Which importance score picks the best cubic operators

Example 1: methyl vinyl ketone, in the valence orbitals of 6-31G

Methyl vinyl ketone (C₄H₆O, SMILES C=CC(C)=O, with its heavy atoms numbered from the left). Its nuclei are fixed at these points, in Å:
C1 −0.112 −1.996 0
C2 −0.657 −0.786 0
C3 0.178 0.438 0
C4 −0.609 1.725 0
O 1.387 0.407 0
H6 0.962 −2.101 0
H7 −0.697 −2.899 0
H8 −1.728 −0.644 0
H9 0.063 2.579 0
H10 −1.247 1.762 0.881
H11 −1.247 1.762 −0.881
We keep 28 electrons in 26 localized RHF/6-31G valence orbitals, freeze 10 core electrons and leave out everything beyond the span of the intrinsic atomic orbitals (built on a minimal ANO-RCC basis). Filled in Hartree–Fock: 1 = σ(C1–C2), 2 = πz(C1–C2), 3 = σ(C1–H6), 4 = σ(C1–H7), 5 = σ(C2–C3), 6 = σ(C2–H8), 7 = σ(C3–C4), 8 = σ(C3–O), 9 = πz(C3–O), 10 = σ(C4–H9), 11 = σ(C4–H10), 12 = σ(C4–H11), 13 = sp(O), 14 = p(O). Empty: 15 = σ*(C1–C2), 16 = πz*(C1–C2), 17 = σ*(C1–H6), 18 = σ*(C1–H7), 19 = σ*(C2–C3), 20 = σ*(C2–H8), 21 = σ*(C3–C4), 22 = σ*(C3–O), 23 = πz*(C3–O), 24 = σ*(C4–H9), 25 = σ*(C4–H10), 26 = σ*(C4–H11).

H is the Hamiltonian in these orbitals, defined by its integrals rounded to doubles, and E₀ is its lowest singlet energy, in this finite basis and not the continuum. Energies are in millihartree, measured from the Hartree–Fock energy, rounded to −229.70693 hartree. Hartree–Fock means the solution that our iterations reach, which need not be the lowest. Bounds are proved, rounding errors included, and other numbers are only computed. The bounds are rounded outwards, and the windows between them come from the printed numbers. A solve can stop short of its optimum, usually by under 0.1 millihartree, so two solves of the same program can differ slightly.

A lower bound L comes from a semidefinite program that writes H − L as a sum of squares, plus terms that vanish at this electron number and spin. The P, Q and G conditions supply the squares O†O in which O is a sum of terms a_p a_q (P), of terms a†_p a†_q (Q), or of terms a†_p a_q and a constant (G). The T2′ condition supplies (C + u)†(C + u) + (C + v)(C + v)†, whose three-body parts cancel. Here C is a sum of cubic terms a†_p a_q a_r, and u and v are sums of single annihilators. We use the doublet part of T2′, in which C has spin ½ and is a sum of terms E_pq a_r, where E_pq = a†_p↑ a_q↑ + a†_p↓ a_q↓. The dual program minimizes the energy over one- and two-electron density matrices that give the vanishing terms a zero mean and no allowed square a negative one. No real state need have these relaxed density matrices. A square's mean is a quadratic form in its coefficients, so each condition says that this form's matrix has no negative eigenvalue. To write it, we normal-order the terms with respect to Hartree–Fock, and count distinct products of spin-orbital operators as orthonormal.

An upper bound comes from a trial state, for which we try two or more choices of orbitals and starting point, suggested by a rough solve with T2′, and keep the most promising. Apart from the bound, we compute the state's second-order perturbation correction, from a random sample of its terms if there are too many to sum.

A selected-CI trial state of about 2 million determinants in localized orbitals gives E₀ ≤ −318.0, and second-order perturbation theory would lower its energy by 1.2. P, Q and G give E₀ ≥ −435.6, so the window between the bounds is 117.6 wide.

The whole T2′ matrix has rows for 26³ = 17576 index triples pqr. It gives E₀ ≥ −322.5, a window of 4.5. We now start from no triples, and add them in batches. In each round every score below proposes the remaining triples that it ranks highest, we solve with each proposal, and we keep the one that gains most. The batches' sizes are drawn at random, first as 2% to 4% of all triples and then as 45% to 90% of those that we have, and rounded to one figure. We stop once we have 97% of the whole matrix's gain, or when the next batch, before rounding, would take us past 70% of its triples. The triples pqr and prq go together, with the larger of their scores. We work out the scores with energies in hartree, and add 10⁻⁷ d_p d_q d_r to break ties. Here d_p is how far the trial state's occupation of p lies from Hartree–Fock's, and Γ_ps,qr = Σ_στ ⟨a†_pσ a†_sτ a_rτ a_qσ⟩ is the two-electron density matrix.
- median change: the median of d_p, d_q and d_r.
- occupied indices: how many of p, q and r are occupied in Hartree–Fock.
- exchange: the exchange integral (pq|qp) times d_r.
- integrals: the sum of (pq|sr)² over s ≠ r.
- relaxed Γ: the sum of Γ_ps,qr² over s in the present relaxed density matrices, for p and s different from q and r.
- discrepancy: the sum over s of the squared difference between the present relaxed Γ_ps,qr and the trial state's.
- weighted eigenvectors: the triple's diagonal element in the whole T2′ matrix at the present relaxed density matrices, times its squared coefficient in the ten lowest eigenvectors, each weighted by the size of its eigenvalue, and averaged over pqr and prq.

In order of the orbitals, d = 0.019, 0.081, 0.022, 0.022, 0.023, 0.022, 0.024, 0.018, 0.075, 0.022, 0.023, 0.023, 0.005, 0.009, 0.020, 0.084, 0.022, 0.021, 0.026, 0.022, 0.027, 0.023, 0.077, 0.022, 0.022, 0.022.

Before trying a change, we find the lowest and the fifth-lowest eigenvalue of the enlarged T2′ matrix at the present relaxed density matrices, in thousandths. A negative eigenvalue is a violation, and any above −0.05 is shown as 0. For each proposal we also give its two highest triples, and its commonest patterns. A pattern such as e†ff says that p is an empty valence orbital and q and r are filled.

Round 1, with a batch of at most 600 triples.
score | highest triples | patterns | lowest eigenvalue | fifth
median change | (16,16,16) (2,16,16) | e†fe 29%, e†ee 21%, f†fe 19% | −13.7 | −8.5
occupied indices | (2,2,2) (2,9,2) | f†ff 100% | −4.7 | −2.3
exchange | (8,16,8) (13,16,13) | f†fe 35%, f†ff 34%, e†ee 17% | −6.1 | −2.1
integrals | (13,13,9) (13,23,13) | f†fe 27%, f†ff 24%, e†fe 22% | −11.8 | −8.5
relaxed Γ | (2,16,16) (16,2,2) | f†ee 49%, e†ff 48% | −18.1 | −12.9
discrepancy | (13,23,13) (8,23,8) | f†ff 29%, e†ff 24%, f†ee 18% | −9.7 | −5.9
weighted eigenvectors | (2,16,16) (16,2,2) | e†ff 53%, f†ee 36% | −20.7 | −17.6
Gains (here and below, from the unrounded bounds), largest first: weighted eigenvectors 34.7, relaxed Γ 30.4, integrals 16.9, median change 3.1, discrepancy 2.4, exchange 1.1, occupied indices 0.10.
The best proposal makes 600 triples and gives E₀ ≥ −400.9, a window of 82.9.

Round 2, with a batch of at most 500 triples.
score | highest triples | patterns | lowest eigenvalue | fifth
median change | (16,16,9) (16,21,16) | e†fe 33%, f†fe 23%, e†ee 22% | −13.6 | −10.3
occupied indices | (9,2,2) (2,9,9) | f†ff 100% | −8.4 | −4.2
exchange | (8,16,8) (13,16,13) | f†fe 35%, f†ff 34%, e†ee 17% | −12.0 | −9.0
integrals | (13,13,9) (13,23,13) | f†fe 31%, f†ff 28%, e†fe 22% | −10.9 | −9.0
relaxed Γ | (8,22,22) (14,22,19) | f†ee 52%, e†ff 44% | −10.6 | −7.1
discrepancy | (8,23,8) (13,23,13) | f†ff 37%, f†fe 28%, e†ff 28% | −11.2 | −8.1
weighted eigenvectors | (16,1,1) (17,3,1) | e†ff 54%, f†ee 31% | −14.6 | −10.5
Gains, largest first: integrals 27.2, relaxed Γ 23.6, weighted eigenvectors 23.3, exchange 13.6, discrepancy 13.3, median change 11.1, occupied indices 3.0.
The best proposal makes 1100 triples and gives E₀ ≥ −373.7, a window of 55.7.

Round 3, with a batch of at most 500 triples.
score | highest triples | patterns | lowest eigenvalue | fifth
median change | (16,16,9) (16,21,16) | e†fe 35%, f†fe 22%, e†ee 21% | −8.5 | −6.5
occupied indices | (9,2,2) (2,9,9) | f†ff 100% | −6.0 | −2.5
exchange | (8,16,8) (13,16,13) | f†fe 32%, f†ff 31%, e†fe 19% | −12.3 | −10.9
integrals | (23,23,13) (5,18,5) | e†fe 34%, f†fe 27%, e†ee 15% | −12.0 | −8.4
relaxed Γ | (22,6,1) (21,6,1) | f†ee 55%, e†ff 45% | −6.9 | −4.8
discrepancy | (22,6,1) (21,6,1) | e†ff 37%, f†ee 30%, f†ff 21% | −9.1 | −6.3
weighted eigenvectors | (12,26,25) (11,26,25) | e†ff 42%, f†ee 37% | −13.0 | −9.9
Gains, largest first: weighted eigenvectors 19.0, relaxed Γ 18.7, integrals 16.0, discrepancy 9.8, median change 8.1, exchange 4.2, occupied indices 1.8.
The best proposal makes 1599 triples and gives E₀ ≥ −354.7, a window of 36.7.

Round 4, with a batch of at most 1000 triples.
score | highest triples | patterns | lowest eigenvalue | fifth
median change | (16,16,9) (16,21,16) | e†fe 29%, f†fe 27%, e†ee 16% | −8.4 | −6.4
occupied indices | (9,2,2) (2,9,9) | f†ff 100% | −4.5 | −2.9
exchange | (8,16,8) (13,16,13) | f†fe 29%, e†fe 28%, f†ff 22% | −11.9 | −9.1
integrals | (23,23,13) (5,18,5) | e†fe 32%, f†fe 32%, f†ff 19% | −10.0 | −7.2
relaxed Γ | (14,22,19) (16,14,9) | f†ee 50%, e†ff 44% | −4.4 | −3.6
discrepancy | (3,23,3) (10,23,10) | e†ff 38%, f†ee 28%, f†ff 13% | −9.1 | −7.2
weighted eigenvectors | (4,4,4) (23,24,23) | e†ff 35%, e†fe 18%, f†ee 13% | −12.9 | −10.8
Gains, largest first: integrals 13.4, relaxed Γ 12.8, weighted eigenvectors 12.6, discrepancy 9.2, median change 8.4, exchange 6.8, occupied indices 2.4.
The best proposal makes 2599 triples and gives E₀ ≥ −341.3, a window of 23.3.

Round 5, with a batch of at most 1000 triples.
score | highest triples | patterns | lowest eigenvalue | fifth
median change | (21,16,16) (7,16,16) | e†fe 29%, f†fe 26%, e†ee 16% | −3.9 | −2.6
occupied indices | (9,2,2) (2,9,9) | f†ff 100% | −2.2 | −1.4
exchange | (8,8,3) (13,13,10) | f†fe 28%, e†fe 26%, f†ee 14% | −7.9 | −7.2
integrals | (5,19,14) (7,24,10) | e†fe 35%, f†fe 32%, f†ff 16% | −7.3 | −6.1
relaxed Γ | (9,23,20) (7,23,22) | f†ee 51%, e†ff 49% | −2.6 | −1.9
discrepancy | (15,7,6) (13,23,16) | e†ff 44%, f†ee 39% | −6.9 | −5.5
weighted eigenvectors | (20,26,20) (20,25,20) | f†ee 23%, e†ff 22%, e†fe 15% | −9.5 | −8.1
Gains, largest first: relaxed Γ 9.7, discrepancy 7.9, weighted eigenvectors 7.2, integrals 6.5, exchange 4.5, median change 3.9, occupied indices 1.4.
The best proposal makes 3599 triples and gives E₀ ≥ −331.6, a window of 13.6.

Round 6, with a batch of at most 2000 triples.
score | highest triples | patterns | lowest eigenvalue | fifth
median change | (21,16,16) (22,16,16) | e†fe 32%, f†fe 29%, e†ee 16% | −3.9 | −3.0
occupied indices | (9,2,2) (2,9,9) | f†ff 100% | −7.1 | −4.3
exchange | (8,8,3) (13,13,10) | f†fe 35%, e†fe 27%, f†ff 19% | −8.1 | −6.9
integrals | (5,19,14) (7,24,10) | e†fe 35%, f†fe 35%, f†ff 16% | −8.3 | −6.5
relaxed Γ | (20,9,1) (19,10,8) | e†ff 43%, f†ee 36% | −2.4 | −1.6
discrepancy | (20,9,1) (23,23,3) | e†ff 38%, f†ee 30%, f†fe 15% | −8.3 | −6.9
weighted eigenvectors | (20,25,20) (20,26,20) | f†fe 25%, e†fe 25%, e†ee 20% | −8.9 | −8.2
Gains, largest first: integrals 5.3, weighted eigenvectors 4.7, relaxed Γ 4.0, discrepancy 3.7, exchange 3.5, median change 3.2, occupied indices 1.9.
The best proposal makes 5598 triples and gives E₀ ≥ −326.3, a window of 8.3.

Round 7, with a batch of at most 4000 triples.
score | highest triples | patterns | lowest eigenvalue | fifth
median change | (21,16,16) (22,16,16) | f†fe 30%, e†fe 25%, f†ff 19% | −2.0 | −1.6
occupied indices | (7,2,2) (11,2,2) | f†ff 51%, f†fe 37%, e†ff 11% | −1.5 | −1.1
exchange | (4,26,4) (4,25,4) | e†fe 29%, f†fe 27%, e†ee 14% | −1.7 | −1.4
integrals | (14,6,5) (13,5,5) | f†fe 31%, e†fe 27%, f†ff 17% | −1.8 | −1.5
relaxed Γ | (19,10,8) (20,9,1) | e†ff 32%, f†ee 26%, f†fe 18% | −1.7 | −1.4
discrepancy | (19,10,8) (20,9,1) | e†ff 31%, f†ee 25%, f†fe 18% | −1.7 | −1.4
weighted eigenvectors | (14,2,2) (19,16,9) | f†fe 26%, e†fe 21%, f†ff 16% | −2.7 | −2.1
Gains, largest first: relaxed Γ 3.1, discrepancy 3.0, integrals 2.9, weighted eigenvectors 2.7, exchange 2.1, median change 1.7, occupied indices 1.3.
The best proposal makes 9597 triples and gives E₀ ≥ −323.3, a window of 5.3.

So 55% of the triples gain 112.3 of the possible 113.1, or 99%.

Example 2: ethyl formate with its O3–C4 bond stretched to 1.70 Å, in the valence orbitals of 6-31G

The definitions and methods carry over from above, with every symbol now referring to this example.

Ethyl formate (C₃H₆O₂, SMILES CCOC=O, with its heavy atoms numbered from the left), with its O3–C4 bond stretched from 1.32 to 1.70 Å. Its nuclei are fixed at these points, in Å:
C1 −0.329 −0.465 −1.848
C2 0.556 0.45 −1.014
O3 −0.168 1.005 0.092
C4 −0.266 0.065 1.505
O5 0.219 −1.012 1.691
H6 −0.646 −1.319 −1.255
H7 −1.209 0.073 −2.192
H8 0.228 −0.822 −2.71
H9 0.893 1.31 −1.595
H10 1.418 −0.104 −0.628
H11 −0.855 0.62 2.256
We keep 30 electrons in 26 localized RHF/6-31G valence orbitals, freeze 10 core electrons and leave out everything beyond the span of the intrinsic atomic orbitals (built on a minimal ANO-RCC basis). Filled in Hartree–Fock: 1 = σ(C1–C2), 2 = σ(C1–H6), 3 = σ(C1–H7), 4 = σ(C1–H8), 5 = σ(C2–O3), 6 = σ(C2–H9), 7 = σ(C2–H10), 8 = sp(O3), 9 = p(O3), 10 = σ(O3–C4), 11 = σ(C4–O5), 12 = π(C4–O5), 13 = σ(C4–H11), 14 = sp(O5), 15 = p(O5). Empty: 16 = σ*(C1–C2), 17 = σ*(C1–H6), 18 = σ*(C1–H7), 19 = σ*(C1–H8), 20 = σ*(C2–O3), 21 = σ*(C2–H9), 22 = σ*(C2–H10), 23 = σ*(O3–C4), 24 = σ*(C4–O5), 25 = π*(C4–O5), 26 = σ*(C4–H11).

Energies are in millihartree, measured from the Hartree–Fock energy, rounded to −266.63989 hartree.

A selected-CI trial state of about 1 million determinants in localized orbitals gives E₀ ≤ −320.7, and second-order perturbation theory would lower its energy by 1.8. P, Q and G give E₀ ≥ −422.8, so the window between the bounds is 102.1 wide.

The whole T2′ matrix has rows for 26³ = 17576 index triples pqr. It gives E₀ ≥ −325.9, a window of 5.2. We now start from no triples, and add them in batches.
- occupied annihilators: how many of q and r are occupied in Hartree–Fock.
- amplitudes: the sum over s of the squared first-order amplitude (pq|sr)/(|f_p − f_q| + |f_s − f_r|), with f the diagonal of the spin-averaged Fock matrix, when q and r are occupied and p and s empty or the reverse.
- trial Γ: the sum of Γ_ps,qr² over s in the trial state, for p and s different from q and r.
- random: a random number.

In order of the orbitals, d = 0.025, 0.022, 0.022, 0.022, 0.027, 0.024, 0.023, 0.007, 0.020, 0.056, 0.018, 0.068, 0.025, 0.005, 0.026, 0.026, 0.022, 0.022, 0.022, 0.033, 0.023, 0.024, 0.082, 0.024, 0.090, 0.025.

Round 1, with a batch of at most 500 triples.
score | highest triples | patterns | lowest eigenvalue | fifth
occupied annihilators | (25,12,12) (23,12,12) | e†ff 64%, f†ff 36% | −0.2 | 0
amplitudes | (12,25,25) (25,12,12) | e†ff 53%, f†ee 47% | −11.4 | −7.8
relaxed Γ | (12,25,25) (25,12,12) | e†ff 48%, f†ee 47% | −16.7 | −10.0
trial Γ | (12,25,25) (25,12,12) | e†ff 48%, f†ee 42% | −13.2 | −7.7
weighted eigenvectors | (23,10,10) (10,23,23) | e†ff 51%, f†ee 34% | −18.3 | −14.2
random | (9,18,4) (14,19,18) | f†fe 30%, f†ff 17%, e†ff 17% | −0.3 | 0
Gains (here and below, from the unrounded bounds), largest first: weighted eigenvectors 26.2, relaxed Γ 20.4, amplitudes 17.8, trial Γ 13.5, occupied annihilators 0.00, random 0.00.
The best proposal makes 499 triples and gives E₀ ≥ −396.5, a window of 75.8.

Round 2, with a batch of at most 400 triples.
score | highest triples | patterns | lowest eigenvalue | fifth
occupied annihilators | (23,12,12) (12,12,12) | e†ff 61%, f†ff 39% | −4.2 | −2.2
amplitudes | (11,24,24) (15,24,23) | e†ff 50%, f†ee 50% | −6.2 | −4.8
relaxed Γ | (11,24,24) (15,24,23) | f†ee 55%, e†ff 41% | −7.3 | −5.8
trial Γ | (15,24,23) (11,24,24) | f†ee 45%, e†ff 42% | −7.0 | −4.8
weighted eigenvectors | (23,23,16) (6,25,23) | e†ff 49%, f†ee 33% | −14.3 | −8.3
random | (16,15,4) (3,12,6) | f†fe 30%, f†ff 22%, e†fe 22% | −4.0 | −2.1
Gains, largest first: trial Γ 19.6, amplitudes 19.0, relaxed Γ 17.7, weighted eigenvectors 17.1, occupied annihilators 2.3, random 2.3.
The best proposal makes 899 triples and gives E₀ ≥ −377.0, a window of 56.3.

Round 3, with a batch of at most 600 triples.
score | highest triples | patterns | lowest eigenvalue | fifth
occupied annihilators | (23,12,12) (12,12,12) | e†ff 55%, f†ff 45% | −4.6 | −3.2
amplitudes | (25,10,10) (23,14,14) | e†ff 53%, f†ee 47% | −5.6 | −4.3
relaxed Γ | (21,3,2) (22,3,2) | e†ff 52%, f†ee 48% | −8.2 | −6.6
trial Γ | (8,24,20) (21,2,1) | e†ff 40%, f†ee 30%, f†fe 15% | −5.7 | −4.2
weighted eigenvectors | (12,12,12) (21,3,2) | e†ff 43%, f†ee 24%, e†ee 12% | −17.6 | −13.6
random | (5,8,6) (16,11,7) | f†fe 31%, e†fe 24%, f†ff 18% | −5.3 | −3.7
Gains, largest first: weighted eigenvectors 14.1, trial Γ 12.1, amplitudes 9.9, relaxed Γ 9.3, random 3.4, occupied annihilators 3.0.
The best proposal makes 1498 triples and gives E₀ ≥ −362.8, a window of 42.1.

Round 4, with a batch of at most 900 triples.
score | highest triples | patterns | lowest eigenvalue | fifth
occupied annihilators | (10,12,12) (10,12,10) | f†ff 55%, e†ff 45% | −2.9 | −1.9
amplitudes | (26,11,11) (20,10,7) | e†ff 52%, f†ee 48% | −2.8 | −2.0
relaxed Γ | (11,26,26) (5,19,18) | f†ee 50%, e†ff 44% | −3.3 | −2.7
trial Γ | (8,24,20) (5,25,23) | e†ff 36%, f†ee 30%, f†fe 18% | −4.4 | −2.9
weighted eigenvectors | (3,18,3) (26,11,11) | e†fe 23%, e†ff 20%, e†ee 18% | −14.6 | −11.6
random | (9,16,11) (24,22,14) | f†fe 34%, e†fe 23%, f†ff 21% | −6.0 | −3.4
Gains, largest first: weighted eigenvectors 15.9, trial Γ 9.4, relaxed Γ 6.6, amplitudes 5.9, random 4.3, occupied annihilators 2.5.
The best proposal makes 2398 triples and gives E₀ ≥ −346.9, a window of 26.2.

Round 5, with a batch of at most 1000 triples.
score | highest triples | patterns | lowest eigenvalue | fifth
occupied annihilators | (10,12,12) (10,12,10) | f†ff 59%, e†ff 41% | −1.5 | −1.0
amplitudes | (14,26,25) (23,12,8) | f†ee 51%, e†ff 49% | −1.1 | −0.8
relaxed Γ | (23,12,8) (14,24,20) | f†ee 44%, e†ff 41% | −1.8 | −1.3
trial Γ | (5,25,23) (14,26,25) | f†ee 31%, e†ff 30%, f†fe 21% | −2.0 | −1.4
weighted eigenvectors | (10,12,10) (25,23,10) | f†fe 28%, e†fe 23%, f†ff 19% | −5.7 | −4.1
random | (23,21,2) (11,22,8) | f†fe 30%, e†fe 23%, f†ff 20% | −2.3 | −1.1
Gains, largest first: weighted eigenvectors 10.7, trial Γ 5.9, relaxed Γ 4.8, amplitudes 3.4, random 2.2, occupied annihilators 1.4.
The best proposal makes 3398 triples and gives E₀ ≥ −336.2, a window of 15.5.

Round 6, with a batch of at most 3000 triples.
score | highest triples | patterns | lowest eigenvalue | fifth
occupied annihilators | (20,12,12) (25,10,5) | f†ff 64%, e†ff 36% | −2.2 | −1.5
amplitudes | (9,18,16) (11,24,20) | e†ff 50%, f†ee 40% | −1.3 | −1.0
relaxed Γ | (23,12,7) (23,15,2) | e†ff 42%, f†ee 36%, f†fe 11% | −1.8 | −1.4
trial Γ | (21,22,6) (22,21,7) | e†ff 28%, f†ee 25%, f†fe 24% | −2.4 | −2.0
weighted eigenvectors | (4,4,2) (3,3,2) | f†fe 27%, e†fe 20%, f†ff 18% | −3.9 | −3.2
random | (4,17,6) (4,16,6) | f†fe 32%, f†ff 21%, e†fe 21% | −1.5 | −1.2
Gains, largest first: weighted eigenvectors 7.2, trial Γ 6.5, relaxed Γ 5.3, amplitudes 3.3, occupied annihilators 3.2, random 2.8.
The best proposal makes 6397 triples and gives E₀ ≥ −329.0, a window of 8.3.

Round 7, with a batch of at most 3000 triples.
score | highest triples | patterns | lowest eigenvalue | fifth
occupied annihilators | (20,12,10) (1,12,12) | f†ff 68%, e†ff 32% | −1.0 | −0.8
amplitudes | (11,24,20) (4,21,20) | e†ff 37%, f†ee 30%, e†fe 16% | −0.8 | −0.6
relaxed Γ | (11,24,20) (10,24,18) | e†ff 33%, f†ee 28%, f†fe 18% | −1.1 | −0.8
trial Γ | (11,24,20) (20,15,9) | f†fe 28%, e†ff 25%, f†ee 21% | −1.0 | −0.8
weighted eigenvectors | (7,13,7) (22,22,13) | e†fe 27%, f†fe 25%, f†ff 22% | −1.7 | −1.4
random | (19,21,3) (26,3,2) | f†fe 32%, e†fe 22%, f†ff 22% | −0.7 | −0.6
Gains, largest first: weighted eigenvectors 2.2, trial Γ 2.0, relaxed Γ 1.9, amplitudes 1.2, occupied annihilators 1.1, random 1.1.
The best proposal makes 9396 triples and gives E₀ ≥ −326.7, a window of 6.0.

So 53% of the triples gain 96.1 of the possible 96.9, or 99%.